Glauber dynamics of the hard-core gas on the cubic lattice

Every site of the cubic lattice (each site has 6 neighbours) has a particle (●) or none (○). A configuration's weight has a factor 0 per bond with both ends occupied and 1/3 per particle. At rate 1 each site is redrawn given the rest. Bound the generator's least nonzero decay rate Δ, for all large periodic systems whose sides are multiples of 6 cells.

All bounds and ranges are rounded outwards (lower limits down, upper ones up).

Dobrushin's bound. A one-site difference between two coupled copies heals at rate 1. It spreads to a neighbour no faster than its influence, the total variation by which it changes that neighbour's law. So Δ ≥ 1 − Σ influence. Throughout, outside neighbours are treated as independent, even if shared or adjacent, which only adds cases. A site's law, as one neighbour (the partner) changes, with one row for each value of its odds:
other neighbours | odds ●:○ without the partner | P(●) if the partner is ●, ○ | influence
●●●●● | 0:1 | 0, 0 | 0
○○○○○ | 1:3 | 0, 1/4 | 1/4
Here 1 − (6·1/4) is −1/2, so it fails.

Pairs. Minus the generator is a sum H of projectors hₓ = 1 − (conditional average over site x), which commute unless adjacent, so H² ≥ H + Σ{h,h′} over bonds. Also {h,h′} ≥ −c(h + h′), with c the two sites' maximal correlation given the rest. The largest distinct values:
their odds without each other | joint weights | c²
1:3, 1:3 | [[0,1], [1,3]] | 1²/(1·4·1·4) = 1/16
So the largest c equals the largest influence, and this gains nothing on Dobrushin.

Clusters. A semidefinite program shares the products in H² among the bonds and the connected sets of k sites, so that each set's Σb{h,h′} + Σah is ≥ 0 for every boundary. Then Δ ≥ 1 − Σa, summed over the sets that contain a site.
k | shapes | boundary cases | Δ ≥ (each a constant) | Δ ≥ (each a depends on the neighbours) | unknowns in the latter | seconds
2 | 1 | 2 | fails (≈ −0.50) | fails (≈ −0.50) | 1 | 0.02
3 | 1 | 7 | fails (≈ −0.31) | fails (≈ −0.31) | 5 | 0.04
4 | 3 | 23 | fails (≈ −0.15) | fails (≈ −0.15) | 14 | 0.1
5 | 4 | 76 | fails (≈ −0.026) | fails (≈ −0.026) | 36 | 0.8

Upper bound. Δ ≤ ⟨H²⟩/⟨H⟩ for any test function. Take Σεₓuₓ, with u = 1, 0 on ●, ○ and ε alternating in sign. With dₓ = hₓuₓ, the ratio is 1 + 2Σ_bonds Re(ε*ε′)⟨dd′⟩/Σ_sites |ε|²⟨d²⟩. Each average lies between its extremes over all boundary conditions of a surrounding patch:
patch | ⟨d²⟩ | ⟨dd′⟩ | Δ ≤
12 sites (0.04 s) | 0.042 to 0.188 | 0.0037 to 0.0376 | 0.882
14 sites (0.06 s) | 0.042 to 0.188 | 0.0037 to 0.0376 | 0.882
20 sites (2 s) | 0.042 to 0.177 | 0.0037 to 0.0376 | 0.875
Per cell, the last is 1 + (−6·0.0037)/(0.177). So Δ ≤ 0.875, and none of these lower bounds is positive.